Moment hierarchy for the spin-1/2 Heisenberg model on the tetragonal lattice, J = (0.6, 1)

Spins 1/2 sit on the infinite tetragonal lattice (square layers in a simple stack). Its 3D cell has one site (A), and A(1,0,0) is A shifted by (1,0,0) cells. Each cell's three bonds form two symmetry classes:
class 1, J₁ = 0.6: A–A(1,0,0), A–A(0,1,0) (in a layer, making sheets)
class 2, J₂ = 1: A–A(0,0,1) (between layers, making chains)
H = Σ J Sᵢ·Sⱼ counts each bond once, with ħ = 1. Bound the ground-state energy per site, e.

Bounds and proved ranges are rounded outwards (lower ends down, upper ends up), and a tiny safety margin can shift even round values. Gaps and percentages come from the printed numbers.

Let c₁, c₂ be the means of ⟨S·S⟩ over each class. Then e = 1.2 c₁ + c₂. Squares give a first bound. Their four-spin terms cancel by S×S = iS, and an unbonded pair is given its extreme S·S.
Let S be A's spin, and L₁ the sum over A(1,0,0), A(−1,0,0), A(0,1,0), A(0,−1,0) and L₂ the sum over A(0,0,1), A(0,0,−1). For U = −2.88 S − 0.27 L₁ − 0.5 L₂ + iS×(0.55 L₁ + L₂) and V = 1.44 + S·(0.55 L₁ + L₂),
  0 ≤ U†·U + V² = 8.2944 + 5.7077 S·L₁ + 9.52 S·L₂ + 0.299775 L₁² + 1.095 L₁·L₂ + L₂².
On average S·L₁ = 4c₁, S·L₂ = 2c₂, L₁² ≤ 6, L₁·L₂ ≤ 2 and L₂² ≤ 2, so 22.8308 c₁ + 19.04 c₂ ≥ −14.28305.
Multiplying by 0.05252 gives e ≥ −0.75015 + R, with the remainder R = 0.00093 c₁ + 0.00002 c₂ (rounded away from zero). Since c₁ ≥ −3/4 and c₂ ≥ −3/4, R ≥ −0.00072. So e ≥ −0.7509.

Any state bounds e from above. These repeat a unit along the given cell vectors, perhaps with commuting or disjoint gates on top, so that interval arithmetic can evaluate them on the infinite lattice.
optimized unit | repeated by | e ≤
two unentangled spins | (1,1,0) (1,0,1) (0,1,1) | −0.55 + 10⁻⁶
two spins with 6 commuting gates exp(−iθSᶻSᶻ), one a bond, in local axes | (1,1,0) (1,0,1) (0,1,1) | −0.6578
one 16-site cluster | (2,2,0) (2,−1,1) (1,−1,−2) | −0.6232
one 16-site cluster joined by four 4-site gates | (2,−1,−1) (1,2,1) (0,2,−2) | −0.6493

The matrix ⟨P†Q⟩ over any list of operators is positive semidefinite in every state. A ground state averaged over symmetries keeps its energy, so entries can be equated under translations and 16 point operations, and many vanish or coincide by spin symmetries and time reversal. Optimizing over the remaining entries, or moments, is a semidefinite program, whose dual certificate is verified in interval arithmetic. The list is centred on A, with 1 included, and reach is the sum of an operator's sites' distances from the centre, in bonds. For example, with A, A(1,0,0), A(0,0,1) as sites 0 to 2, the matrix's real part, summed over components, includes
P \ Q | S₀ | S₁ | S₂ | iS₀×S₁ | iS₀×S₂
S₀ | 3/4 | c₁ | c₂ | −c₁ | −c₂
S₁ | c₁ | 3/4 | ⟨S₁·S₂⟩ | c₁ | 0
S₂ | c₂ | ⟨S₁·S₂⟩ | 3/4 | 0 | c₂
iS₀×S₁ | −c₁ | c₁ | 0 | 3/8 − (1/2)c₁ | (1/2)⟨S₁·S₂⟩
iS₀×S₂ | −c₂ | 0 | c₂ | (1/2)⟨S₁·S₂⟩ | 3/8 − (1/2)c₂

rung | operators added (how many) | moments | e ≥ | relative gap to −0.6578 | uncertified c₁, c₂ | seconds
1 | Sᵢ to reach 1 (7) | 6 | −1.6501 | 151% | −0.75, −0.75 | <0.1
2 | Sᵢ to reach 3 (63) | 49 | −1.6501 | 151% | −0.75, −0.75 | <0.1
3 | Sᵢ·Sⱼ on bonds to reach 5 (114) | 181 | −1.0487 | 59% | −0.48, −0.48 | 0.2
4 | Sᵢ×Sⱼ on bonds to reach 5 (114) | 441 | −0.7094 | 7.8% | −0.29, −0.36 | 0.8
5 | rank-2 SᵢSⱼ on bonds to reach 5 (114) | 441 | −0.7094 | 7.8% | −0.29, −0.36 | 1
6 | products of spins two steps apart to reach 2 (99) | 956 | −0.6938 | 5.5% | −0.28, −0.36 | 3
7 | three-spin products to reach 2 (60) | 1014 | −0.6931 | 5.4% | −0.28, −0.36 | 3
8 | Sᵢ to reach 4 (129); Sᵢ·Sⱼ on bonds to reach 7 (264); rank-2 SᵢSⱼ on bonds to reach 7 (264); three-spin products to reach 4 (228) | 3020 | −0.6880 | 4.6% | −0.28, −0.36 | 31
Rank 2 is the symmetric traceless part of the tensor product, and pairs two steps apart get all three products. Three-spin products live on connected triples, as Sᵢ(Sⱼ·Sₖ) and Sᵢ·(Sⱼ×Sₖ). The levels of a three-arm star require c₁ + 2c₂ ≥ −1.25, but rungs 1, 2 and 3 have −2.25, −2.25 and −1.44. Rung 4 has −1.01.

Starting from rung 7's −0.6931, each group of operators is either dropped or extended by one shell, and the extensions' gains were used to choose rung 8:
operators | e ≥ if dropped | next reach (how many) | moments | e ≥ if extended
Sᵢ | −0.7114 | 4 (129) | 1310 | −0.6906
Sᵢ·Sⱼ on bonds | −0.6931 | 7 (264) | 1356 | −0.6931
Sᵢ×Sⱼ on bonds | −0.7062 | 7 (264) | 1684 | −0.6890
rank-2 SᵢSⱼ on bonds | −0.6931 | 7 (264) | 2026 | −0.6931
products of spins two steps apart | −0.6990 | 4 (513) | 2460 | −0.6914
three-spin products | −0.6938 | 3 (180) | 1180 | −0.6901
Dropping Sᵢ costs most, 0.0183 or 52% of that rung's gap. Of the extensions that were run, that of Sᵢ×Sⱼ on bonds gains most, 0.0041 or 12% of that rung's gap. Adding Sᵢ·Sⱼ on bonds gained 0.6014 at first, but none of that is lost by dropping them now.

Rung 8 raises the −0.7509 worked out above to −0.6880, with a separate certificate that isn't printed. So −0.6880 ≤ e ≤ −0.6578, which is 0.1078 to 0.1380 below the unentangled state's −0.55. Quantum Monte Carlo on 1000 sites at temperature 1/40 gives an uncertified −0.6722 ± 0.0001, 52% of the way from the lower bound to the upper. Minimizing and maximizing a mean under rung 7 and e ≤ −0.6578 bounds it too.
symmetry-averaged mean | rung 8, uncertified | best trial state | proved range
c₁ | −0.275 | −0.268 | −0.329 to −0.191
c₂ | −0.358 | −0.336 | −0.428 to −0.263
S·S on A–A(1,1,0) (2 steps) | 0.200 | not run | 0.093 to 0.244
S·S on A–A(1,0,1) (2 steps) | 0.211 | not run | 0.146 to 0.244
S·S on A–A(1,1,1) (3 steps) | −0.201 | not run | −0.277 to −0.079
S·S on A–A(2,1,0) (3 steps) | −0.194 | not run | −0.283 to −0.008
S·S on A–A(2,1,1) (4 steps) | 0.193 | not run | not run

At other values of J₁, rung 7 and a state with commuting gates, its repeating unit and angles chosen afresh for each row, give these bounds, beside the rung's uncertified means:
J₁ | e ≥ | e ≤ | relative gap | c₁ | c₂ | S·S on A–A(1,1,0)
0 | −0.4615 | −0.4045 | 14% | 0.00 | −0.46 | −0.0003
0.2 | −0.5054 | −0.4690 | 7.8% | −0.17 | −0.44 | 0.14
0.4 | −0.5888 | −0.5558 | 5.9% | −0.24 | −0.40 | 0.18
0.8 | −0.8084 | −0.7687 | 5.2% | −0.30 | −0.33 | 0.21
1 | −0.9301 | −0.8848 | 5.1% | −0.31 | −0.31 | 0.22
1.4 | −1.1843 | −1.1256 | 5.2% | −0.32 | −0.28 | 0.22